A ±J spin glass on the square lattice, repeating every 24 sites

The infinite square lattice consists of the integer points (x, y), with metric R² = x² + y². Spins σ = ±1 have H = −Σ J σσ′, with bonds on the pairs at R² = 1. The couplings have periods (6,0) and (0,4). Counting x from 0 along each row, the rows y = 0 to 3 of a cell are abcdef, ghijkl, mnopqr, stuvwx. Two letters name a bond, which may cross into the next cell. Unless listed, J = 1.

Sample 1: J = −1 on ag, as, cu, ek, ew, fx, io, kq, lr, mn, mr, nt, op, ou, uv, vw.
Sample 2: J = −1 on ag, bc, bt, ci, ew, qr.
Sample 3: J = −1 on ag, bc, ef, ek, ew, fl, gh, hi, hn, jp, kq, mr, op, st.
Sample 4: J = −1 on as, bc, bt, de, ew, fl, fx, kl, kq, lr, mr, no, pq, qr, st, uv, wx.

Bound each sample's ground-state energy per cell, E₀, over all configurations of the infinite lattice.

Per cell, E = −S + 2W, where S is the sum of the strengths |J|, and W is that sum over the broken (positive) terms. A loop with a negative product of J is frustrated: it must break a bond. If such loops are weighted so that those through each term add to at most its strength, their total weight is at most W. Those tried here repeat no letter, and loops must close in the infinite lattice.

Sample 1 has S = 48. Its shortest candidates have 4 terms (abhg, abts, aflg, bcut, dekj, eflk, ghnm, hion, jkqp, mrxs, opvu, pqwv), and the best weights give W ≥ 7. Breaking ag, bt, ef, hn, jk, mr, pv in every cell would pay for these, but gives eklfxw no break. Allowing up to 6, 8 terms (40, 124 candidates) gives 22/3, 8.
The certificate puts weight 1 on abhg, bcut, eflk, hion, jkqp, opvu, afxwqrms, glrxstnm. So E₀ ≥ −48 + 2·8 = −32.
Setting σ = −1 only on o, q, r, s, t, u, w, x breaks ag, bt, ek, mn, ms, no, ou, pq, so W = 8 and E₀ = −32. The shortest loops proved 88% of W. A ground state can break terms with spare strength only at zero density, and here these are cd, ci, de, dj, dv, ew, ij, vw.

Sample 2 has S = 48. Its shortest candidates have 4 terms (abhg, abts, aflg, cdji, dewv, efxw, klrq, qrxw), and the best weights give W ≥ 5. Breaking ab, ag, cd, ew, qr in every cell would pay for these, but gives cijdvu no break. Allowing up to 6, 8 terms (30, 108 candidates) gives 16/3, 6.
The certificate puts weight 1 on abts, aflg, efxw, klrq, bcuvdjih, cdekjpoi. So E₀ ≥ −48 + 2·6 = −36.
Setting σ = +1 on the whole cell breaks ag, bc, bt, ci, ew, qr, so W = 6 and E₀ = −36. The shortest loops proved 83% of W. Strength is spare on gh, gm, hn, mn, mr, ms, no, nt, ou, pq, pv, qw, rx, sx, tu, vw.

Sample 3 has S = 48. Its shortest candidates have 4 terms (abts, bcut, dekj, dewv, eflk, glrm, klrq, mnts, mrxs, opvu), and the best weights give W ≥ 6.
The certificate puts weight 1 on bcut, dewv, eflk, glrm, mnts, opvu. So E₀ ≥ −48 + 2·6 = −36.
Setting σ = −1 only on a, b, f, h, p, q, r, s, w, x breaks bt, ek, lr, ms, pv, vw, so W = 6 and E₀ = −36. Strength is spare on ab, af, ag, as, bh, cd, ci, dj, fx, gh, hi, hn, ij, io, jk, jp, kq, no, pq, qr, qw, rx, sx, wx.

Sample 4 has S = 48. Its shortest candidates have 4 terms (abts, aflg, bcih, cdvu, dekj, efxw, hion, mnts, mrxs, nout, opvu, pqwv), and the best weights give W ≥ 9.
The certificate puts weight 1 on abts, aflg, bcih, cdvu, dekj, efxw, mrxs, nout, pqwv. So E₀ ≥ −48 + 2·9 = −30.
Setting σ = −1 only on a, b, e, f, g, h, l, m, n, q, t, u breaks bt, cu, ek, fl, hi, ms, ou, qw, wx, so W = 9 and E₀ = −30. Strength is spare on gh, gm, hn, ij, io, jp, kl, kq, lr, mn, op, qr.

All this took 0.3 s, with the cell's loops already listed.